From DQ towards DQG, one inequality at a time: chlorocyclobutadiene (C₄H₃Cl) with C2–C3 at 1.7 Å, (8e, 8o)

The model geometry is planar Cs, with these bond lengths in Å: C1–C2 1.33; C1–C4 1.56; C2–C3 1.55; C3–C4 1.33; C4–Cl 1.69; C1–H1 1.07; C2–H2 1.07; C3–H3 1.07. Angles: C4–C1–C2 89°, Cl–C4–C1 132°, H1–C1–C2 138°, H2–C2–C1 136°, H3–C3–C2 135°. From there C2–C3 is set to 1.7 Å, with the other exactly given coordinates fixed. H is the Coulomb Hamiltonian of 8 electrons in the 8 natural orbitals of a ¹A′ CASSCF/6-31G solution, with 18 inner orbitals (16 a′, 2 a″) kept full. This finite model is defined by its integrals in double precision, and its lower bounds say nothing about the continuum.

Orbitals (Cs labels; main atomic weights):
1 (a′): σ(C3–H3); H3 1s 42%, C3 2p 34%
2 (a′): σ(C2–C3); C3 2p 41%, C2 2p 39%
3 (a″): π(C–C); C4 2p 27%, C1 2p 25%, C3 2p 24%
4 (a″): mixed π; C3 2p 26%, C2 2p 26%, C1 2p 26%
5 (a″): mixed π; C2 2p 29%, C3 2p 24%, C1 2p 23%
6 (a″): π*(C–C); C1 2p 26%, C4 2p 26%, C3 2p 25%
7 (a′): σ*(C2–C3); C2/C3 2p 69%, C3 2s 14%
8 (a′): σ*(C3–H3); H3 1s 54%, C3 2p 27%

The determinant Φ with occupations |22220000⟩ lies at −612.4410 hartree. E is H's lowest singlet eigenvalue, in millihartree (mEh) from there, and −E will be called the correlation energy. Starting from the DQ lower bound, how much does each short violated inequality of type G buy?

Energy bounds are rounded outwards (lower ones down, upper ones up). The gaps and percentages that follow come from the printed numbers.

⟨H⟩ is linear in the one- and two-electron density matrices (the moments), so its minimum under conditions that every state obeys is a lower bound, here certified in interval arithmetic. The minimizing moments are called the optimum. With annihilators a, occupations n = a†a and their total N, ⟨B†B⟩ ≥ 0 for any linear combination B of monomials aa (D), a†a† (Q) or a†a (G). The moments are spin-invariant, and obey the sum rules ⟨X(N − 8)⟩ = ⟨XS_z⟩ = 0 for X = 1 or a†a.

Full CI (900 ¹A′ functions) gives a state Ψ with the leading weights |22220000⟩ 0.853, |22111100⟩ 0.045, |22202000⟩ 0.036, |20220020⟩ 0.014, |22200200⟩ 0.010, |22022000⟩ 0.0091 and occupations 1.980, 1.953, 1.917, 1.843, 0.156, 0.086, 0.047, 0.019. Ψ proves E ≤ −125.95 and is numerically exact, so a lower bound's gap to that is its own slack. DQ gives E ≥ −899.7, a gap of 614% of the correlation energy, and DQG gives E ≥ −139.90 (11%, in 0.3 s). Each step below finds a few monomials that expose a violation in the last optimum, imposes the condition on all their combinations (a small block of its matrix), and minimizes again. Progress is given as a share of the way from DQ to DQG. Moments are uncertified, and those of the DQ optimum include the occupations 1.001, 1.000, 1.000, 1.000, 1.000, 1.000, 1.000, 0.999.

Step 1. The optimum violates G on orbitals 1 [σ(C3–H3)], 2 [σ(C2–C3)] and 8 [σ*(C3–H3)]. Take B₁ = a†₂↑a₈↓ and B₂ = a†₂↑a₁↓.
rounded mean of | Ψ | DQ
B₁†B₁ = (1−n₂↑)n₈↓ = n₈↓ − n₂↑n₈↓ | 0.001 | 0.003
B₂†B₂ = n₁↓(1−n₂↑) = n₁↓ − n₁↓n₂↑ | 0.022 | −0.118
B₁†B₂ = (1 − n₂↑)a†₈↓a₁↓ | 0.000 | 0.553
The last column's −0.118 for B₂ is already impossible, and the cross term makes it worse. For B = B₁ − B₂, ⟨B†B⟩ = 0.003 − 0.118 − 2×0.553 = −1.221, against 0.023 in Ψ. Then E ≥ −856.5, up by 43.2, and 5.7% of the way.

Step 2. The optimum violates G on orbitals 1 [σ(C3–H3)], 2 [σ(C2–C3)], 3 [π(C–C)] and 4 [mixed π]. Take B₁ = a†₃↓a₄↓ and B₂ = a†₂↑a₁↑.
rounded mean of | Ψ | after step 1
B₁†B₁ = (1−n₃↓)n₄↓ = n₄↓ − n₃↓n₄↓ | 0.038 | 0.251
B₂†B₂ = n₁↑(1−n₂↑) = n₁↑ − n₁↑n₂↑ | 0.023 | 0.089
B₁†B₂ = a†₄↓a₃↓a†₂↑a₁↑ = a†₂↑a†₄↓a₃↓a₁↑ | −0.001 | −0.597
In the last column the cross term's size exceeds the Cauchy–Schwarz limit √(0.251×0.089) = 0.149. For B = B₁ + B₂, ⟨B†B⟩ = 0.251 + 0.089 − 2×0.597 = −0.854, against 0.059 in Ψ. Then E ≥ −853.9, up by 2.6, and 6.0% of the way.

Step 3. The optimum violates G on orbitals 4, 5 [mixed π] and 6 [π*(C–C)]. Take B₁ = a†₄↑a₆↑ and B₂ = a†₅↑a₆↑.
rounded mean of | Ψ | after step 2
B₁†B₁ = (1−n₄↑)n₆↑ = n₆↑ − n₄↑n₆↑ | 0.028 | 0.150
B₂†B₂ = (1−n₅↑)n₆↑ = n₆↑ − n₅↑n₆↑ | 0.040 | 0.063
B₁†B₂ = −n₆↑a†₅↑a₄↑ | 0.000 | −0.350
In the last column the cross term's size exceeds the Cauchy–Schwarz limit √(0.150×0.063) = 0.097. For B = B₁ + B₂, ⟨B†B⟩ = 0.150 + 0.063 − 2×0.350 = −0.487, against 0.068 in Ψ. Then E ≥ −851.7, up by 2.2, and 6.3% of the way.

Step 4. The optimum violates G on orbitals 3 [π(C–C)] and 4, 5 [mixed π]. Take B₁ = a†₃↑a₅↑ and B₂ = a†₃↑a₄↑.
rounded mean of | Ψ | after step 3
B₁†B₁ = (1−n₃↑)n₅↑ = n₅↑ − n₃↑n₅↑ | 0.027 | 0.162
B₂†B₂ = (1−n₃↑)n₄↑ = n₄↑ − n₃↑n₄↑ | 0.038 | 0.062
B₁†B₂ = (1 − n₃↑)a†₅↑a₄↑ | 0.000 | −0.340
In the last column the cross term's size exceeds the Cauchy–Schwarz limit √(0.162×0.062) = 0.100. For B = B₁ + B₂, ⟨B†B⟩ = 0.162 + 0.062 − 2×0.340 = −0.456, against 0.065 in Ψ. Then E ≥ −849.4, up by 2.3, and 6.6% of the way.

Step 5. The optimum violates G on orbitals 1 [σ(C3–H3)], 2 [σ(C2–C3)] and 7 [σ*(C2–C3)]. Take B₁ = a†₁↑a₇↑ and B₂ = a†₁↑a₂↑.
rounded mean of | Ψ | after step 4
B₁†B₁ = (1−n₁↑)n₇↑ = n₇↑ − n₁↑n₇↑ | 0.001 | 0.122
B₂†B₂ = (1−n₁↑)n₂↑ = n₂↑ − n₁↑n₂↑ | 0.010 | 0.110
B₁†B₂ = (1 − n₁↑)a†₇↑a₂↑ | 0.000 | 0.342
In the last column the cross term's size exceeds the Cauchy–Schwarz limit √(0.122×0.110) = 0.116. For B = B₁ − B₂, ⟨B†B⟩ = 0.122 + 0.110 − 2×0.342 = −0.452, against 0.011 in Ψ. Then E ≥ −848.5, up by 0.9, and 6.7% of the way.

Step 6. The optimum violates G on orbitals 3 [π(C–C)], 6 [π*(C–C)] and 8 [σ*(C3–H3)]. Take B₁ = a†₆↑a₈↓ and B₂ = a†₃↑a₈↓.
rounded mean of | Ψ | after step 5
B₁†B₁ = (1−n₆↑)n₈↓ = n₈↓ − n₆↑n₈↓ | 0.008 | 0.167
B₂†B₂ = (1−n₃↑)n₈↓ = n₈↓ − n₃↑n₈↓ | 0.001 | 0.020
B₁†B₂ = −n₈↓a†₃↑a₆↑ | 0.000 | 0.320
In the last column the cross term's size exceeds the Cauchy–Schwarz limit √(0.167×0.020) = 0.058. For B = B₁ − B₂, ⟨B†B⟩ = 0.167 + 0.020 − 2×0.320 = −0.453, against 0.009 in Ψ. Then E ≥ −848.3, up by 0.2, and 6.8% of the way.

Step 7. The optimum violates G on orbitals 1 [σ(C3–H3)], 3 [π(C–C)] and 6 [π*(C–C)]. Take B₁ = a†₁↑a₆↓ and B₂ = a†₁↑a₃↓.
rounded mean of | Ψ | after step 6
B₁†B₁ = (1−n₁↑)n₆↓ = n₆↓ − n₁↑n₆↓ | 0.001 | 0.180
B₂†B₂ = (1−n₁↑)n₃↓ = n₃↓ − n₁↑n₃↓ | 0.009 | −0.051
B₁†B₂ = (1 − n₁↑)a†₆↓a₃↓ | 0.000 | 0.351
The last column's −0.051 for B₂ is already impossible, and the cross term makes it worse. For B = B₁ − B₂, ⟨B†B⟩ = 0.180 − 0.051 − 2×0.351 = −0.573, against 0.010 in Ψ. Then E ≥ −846.8, up by 1.5, and 7.0% of the way.

Step 8. The optimum violates G on orbitals 1 [σ(C3–H3)], 2 [σ(C2–C3)] and 7 [σ*(C2–C3)]. Take B₁ = a†₁↑a₂↓ and B₂ = a†₁↑a₇↓.
rounded mean of | Ψ | after step 7
B₁†B₁ = (1−n₁↑)n₂↓ = n₂↓ − n₁↑n₂↓ | 0.009 | 0.072
B₂†B₂ = (1−n₁↑)n₇↓ = n₇↓ − n₁↑n₇↓ | 0.001 | 0.054
B₁†B₂ = (1 − n₁↑)a†₂↓a₇↓ | 0.000 | 0.388
In the last column the cross term's size exceeds the Cauchy–Schwarz limit √(0.072×0.054) = 0.062. For B = B₁ − B₂, ⟨B†B⟩ = 0.072 + 0.054 − 2×0.388 = −0.650, against 0.010 in Ψ. Then E ≥ −842.8, up by 4.0, and 7.5% of the way.

Step 9. The optimum violates G on orbitals 1 [σ(C3–H3)] and 4, 5 [mixed π]. Take B₁ = a†₁↑a₄↓ and B₂ = a†₁↑a₅↓.
rounded mean of | Ψ | after step 8
B₁†B₁ = (1−n₁↑)n₄↓ = n₄↓ − n₁↑n₄↓ | 0.008 | 0.130
B₂†B₂ = (1−n₁↑)n₅↓ = n₅↓ − n₁↑n₅↓ | 0.001 | −0.059
B₁†B₂ = (1 − n₁↑)a†₄↓a₅↓ | 0.000 | 0.371
The last column's −0.059 for B₂ is already impossible, and the cross term makes it worse. For B = B₁ − B₂, ⟨B†B⟩ = 0.130 − 0.059 − 2×0.371 = −0.671, against 0.009 in Ψ. Then E ≥ −838.9, up by 3.9, and 8.0% of the way.

Step 10. The optimum violates G on orbitals 2 [σ(C2–C3)], 7 [σ*(C2–C3)] and 8 [σ*(C3–H3)]. Take B₁ = a†₂↑a₈↑ and B₂ = a†₇↑a₈↑.
rounded mean of | Ψ | after step 9
B₁†B₁ = (1−n₂↑)n₈↑ = n₈↑ − n₂↑n₈↑ | 0.001 | 0.132
B₂†B₂ = (1−n₇↑)n₈↑ = n₈↑ − n₇↑n₈↑ | 0.009 | 0.123
B₁†B₂ = −n₈↑a†₇↑a₂↑ | 0.000 | 0.307
In the last column the cross term's size exceeds the Cauchy–Schwarz limit √(0.132×0.123) = 0.127. For B = B₁ − B₂, ⟨B†B⟩ = 0.132 + 0.123 − 2×0.307 = −0.359, against 0.010 in Ψ. Then E ≥ −837.2, up by 1.7, and 8.2% of the way.

Some later steps, taken in the same way:
step | type | the block's lowest eigenvalue | E ≥ | of the way | gap over −E
15 | G | −0.14 | −827.9 | 9.4% | 557%
20 | G | −0.19 | −813.5 | 11% | 546%
30 | G | −0.092 | −800.2 | 13% | 535%
40 | G | −0.051 | −792.9 | 14% | 530%

At step 10, withdrawing the block of step 1, 2, 3, 4, 5, 6, 7, 8, 9 or 10 would cost 21.0, 0.2, 0.2, 0.1, 3.0, 1.9, 8.3, 6.0, 4.0 or 1.7 mEh. After step 40, the whole matrix still has an eigenvalue of −2.3 in G.